Bosons at fillings 1, 2 and 20 of the lowest Landau level, with softened Coulomb repulsion and a contact force

Spinless bosons on the infinite plane are confined to the lowest Landau level, with ν particles per flux quantum. Lengths are in magnetic lengths. The Coulomb law is softened over a length 0.8. The pair potential is v(r) = 0.5 × 1/√(r² + 0.64), with transform v̂(k) = 0.5 × 2π exp(−0.8k)/k. A contact force adds the pseudopotential V₀ = 1. We bound ε, the least interaction energy per particle less the uniform mean field, in this projected model.

Bounds are rounded outwards: lower ones and their terms down, and upper ones (the trial states' energies) up. Gaps and percentages come from the printed numbers.

The guiding centres Rⱼ have a structure factor s = ⟨|Σⱼ exp(ik·Rⱼ)|²⟩/N ≥ 0, averaged over angles and without the mean density's peak. Write x = k² and [f] = ∫s f exp(−x/2) dx. A particle has on average aₘ = 2ν − 2(−1)ᵐ + [Lₘ] ≥ 0 partners of relative angular momentum m, with Laguerre's Lₘ(x). The statistics make aₘ = 0 for odd m. With U = 1 + v̂/(4π), ε = ε₀ + [U]/2, where ε₀ = −½∫U exp(−x/2) dx = −1.183, rounded down. Since s ≥ 0, any W ≤ U has [W] ≤ [U]. A certificate is a W whose moment the constraints bound from below. Interval arithmetic proves each inequality for all x > 0.

ν = 1.
W = −0.181L₁ + 0.023L₃ = −0.158 + 0.112x + 0.069x²/2 − 0.023x³/6 ≤ U

x | 0.5 | 1 | 2 | 4 | 7.4 | 10 | 15
U | 1.201 | 1.112 | 1.057 | 1.025 | 1.010 | 1.006 | 1.003
W | −0.094 | −0.015 | 0.173 | 0.597 | 1.007 | 0.579 | −3.653

So [W] = 0.316 + 0.316ν, and ε ≥ −1.183 + 0.316 = −0.867.

ν = 2. Use the same certificate.

So [W] = 0.316 + 0.316ν, and ε ≥ −1.183 + 0.474 = −0.709.

ν = 20. Use the same certificate.

So [W] = 0.316 + 0.316ν, and ε ≥ −1.183 + 3.318 = 2.135.

From above, a condensate with one vortex in each cell of area 2π has ε = νΣU(G²) exp(−G²/2), over nonzero reciprocal vectors. The triangular lattice's first shells, of six each, have G² = 4π/√3 times 1, 3 and 4, where U = 1.011, 1.001 and 1.001. The table sums all shells, unrounded.

State | ν = 1 | ν = 2 | ν = 20
triangular vortex lattice | 0.17 | 0.33 | 3.23
square vortex lattice | 0.19 | 0.37 | 3.66

Optimized lower bounds follow, first from the pair constraints up to a given m, and last with one group of them left out.

Constraints | ν = 1 | ν = 2 | ν = 20 | Time
s ≥ 0 alone | −1.19 | −1.19 | −1.19 | –
m ≤ 1 | −1.19 | −1.19 | −1.19 | 0.02 s
m ≤ 3 | −0.87 | −0.71 | 2.14 | 0.04 s
m ≤ 5 | −0.83 | −0.68 | 2.22 | 0.05 s
m ≤ 7 | −0.83 | −0.68 | 2.22 | 0.07 s
m ≤ 11 | −0.83 | −0.67 | 2.23 | 0.06 s
m ≤ 15 | −0.83 | −0.67 | 2.23 | 0.1 s
m ≤ 19 | −0.83 | −0.67 | 2.23 | 0.1 s
m ≤ 19 without the statistics' zeros | −1.19 | −1.19 | −1.19 | –
m ≤ 19 without aₘ ≥ 0 | −0.87 | −0.70 | 2.20 | –

With gaps relative to |ε₀|:
At ν = 1, −0.83 ≤ ε ≤ 0.17 (85%).
At ν = 2, −0.67 ≤ ε ≤ 0.33 (85%).
At ν = 20, 2.23 ≤ ε ≤ 3.23 (85%).

The first amplitudes at the relaxations' optima are uncertified, and 0 means under 0.0005.

m | 0 | 2 | 4 | 6
pseudopotential Vₘ | 1.30 | 0.158 | 0.119 | 0.0985
ν = 1: aₘ with pair constraints | 0.72 | 7.38 | 0 | 4.36
in the best trial state | 2.32 | 6.13 | 0 | 8.57
ν = 2: aₘ with pair constraints | 3.03 | 13.55 | 0 | 12.36
in the best trial state | 4.64 | 12.26 | 0 | 17.14
ν = 20: aₘ with pair constraints | 44.77 | 123.97 | 0 | 165.88
in the best trial state | 46.38 | 122.63 | 0 | 171.42